Adsorbed layer on the centred rectangular lattice, with a hard core, V₅ and V₆

The infinite centred rectangular lattice consists of the integer points (x, y) with x + y even, with metric R² = x² + 2y². Each site has an occupation n = 0 or 1, and H = Σ V nᵢnⱼ, counting each pair once, with couplings labelled by symmetry class. No two particles may form a pair of class 1, 2, 3 or 4. The particles model adatoms on the long-bridge sites of a bcc(110) face, ignoring any lower symmetry of the substrate.

class | R² | example | pairs per site
1 | 3 | (0,0) to (1,1) | 2
2 | 4 | (0,0) to (2,0) | 1
3 | 8 | (0,0) to (0,2) | 1
4 | 11 | (0,0) to (3,1) | 2
5 | 12 | (0,0) to (2,2) | 2
6 | 16 | (0,0) to (4,0) | 1

Bound the least energy per site E₀ at each coverage θ from 0 to close packing, for (V₅, V₆) = (4, −3), (10, 9) and (1, 1).

With spatial averages θ = ⟨n⟩ and P = ⟨nᵢnⱼ⟩, the energy per site is E = 2V₅P₅ + V₆P₆. An inequality that holds in every state of a small cluster can be averaged over all the cluster's symmetry images. That makes it a linear constraint on these moments in any configuration, periodic or not. Below, a, b, c, … are the values on a cluster's sites, in order, and brackets give the classes of their pairs. Coexisting domains of two structures attain the chord between their points (θ, E). Kanamori's method proves a chord to be E₀ by writing E minus the chord as a sum of nonnegative terms.

For (4, −3), E = 8P₅ − 3P₆. A search of periodic cells suggests these structures, with moments (θ, P₅, P₆):
I: the empty lattice; (0, 0, 0); E = 0
II: particles only where 3x − y ≡ 0 mod 12 (6-site cell); (1/6, 0, 1/6); E = −1/2
III: particles only at (0,0), with periods (2,2), (2,−2) (4-site cell); (1/4, 1/4, 1/4); E = 5/4

On the pair a (0,0), b (4,0) [in class 6], L₁ = ⟨b(1−a)⟩ = θ − P₆ ≥ 0.
Chord I–II is exact, as E + 3θ = 3L₁ + 8P₅ ≥ 0.
On the 6-site cluster a (0,0), b (2,0), c (−1,1), d (1,1), e (0,2), f (2,2) [ab, ac, ad, ae, bc, bd, bf, cd, ce, cf, de, df, ef excluded; af, be in class 5], the integer N = a+b+c+d+e+f has ⟨N⟩ = 6θ and ⟨N²⟩ = 6θ + 4P₅, so (N−1)(N−2) ≥ 0 gives L₂ = 1 − 6θ + 2P₅ ≥ 0.
Chord II–III is exact, as E − (21θ − 4) = 3L₁ + 4L₂ ≥ 0.
On (0,0), (2,2) [in class 5], L₃ = ⟨b(1−a)⟩ = θ − P₅ ≥ 0.
Also 1/4 − θ = (1/4)L₂ + (1/2)L₃, so III is close-packed.

So at chemical potential μ the ground state has θ = 1/6 for −3 < μ < 21. A linear program at fixed θ also bounds E₀, starting from the range that the one-site moment leaves each term alone (Fréchet's inequalities). The table gives its bound at the θ of II and III as larger clusters are admitted, and the worst gap there, relative to |E| = 5/4 of III.

θ | 1/6 | 1/4 | gap
each term alone (Fréchet) | −1/2 | −3/4 | 160%
plus L on ≤ 6 sites | −1/2 | 5/4 | 0

For (10, 9), E = 20P₅ + 9P₆. The candidates are:
I: θ = 0, E = 0
IV: particles only where x + 2y ≡ 0 mod 7 (7-site cell); (1/7, 0, 0); E = 0
II: θ = 1/6, E = 3/2
III: θ = 1/4, E = 29/4

Chord I–IV is exact, as E = 20P₅ + 9P₆ ≥ 0.
On a (0,0), b (2,0), c (−1,1), d (1,1), e (3,1), f (0,2), g (2,2) [ab, ac, ad, ae, af, bc, bd, be, bg, cd, cf, cg, de, df, dg, ef, eg, fg excluded; ag, bf in 5; ce in 6], N = a+b+c+d+e+f+g has ⟨N⟩ = 7θ and ⟨N²⟩ = 7θ + 4P₅ + 2P₆, so (N−1)(N−2) ≥ 0 gives L₄ = 1 − 7θ + 2P₅ + P₆ ≥ 0.
Chord IV–II is exact, as E − (63θ − 9) = 9L₄ + 2P₅ ≥ 0.
Chord II–III is exact, as E − (69θ − 10) = L₂ + 9L₄ ≥ 0.
So θ = 1/7 for 0 < μ < 63 and θ = 1/6 for 63 < μ < 69. At θ = 1/4 the linear program's bound, with Fréchet's inequalities always kept, drops from 29/4 to 5 without L₄. No other single L matters there.

For (1, 1), E = 2P₅ + P₆. The candidates are:
I: θ = 0, E = 0
IV: θ = 1/7, E = 0
III: θ = 1/4, E = 3/4

Chord I–IV is exact, as E = 2P₅ + P₆ ≥ 0.
Chord IV–III is exact, as E − (7θ − 1) = L₄ ≥ 0.
So θ = 1/7 for 0 < μ < 7. At θ = 1/4 the linear program's bound drops from 3/4 to 1/2 without L₄. No other single L matters there.

The searches whose results were kept took 0.02 s, with candidate clusters and inequalities already listed.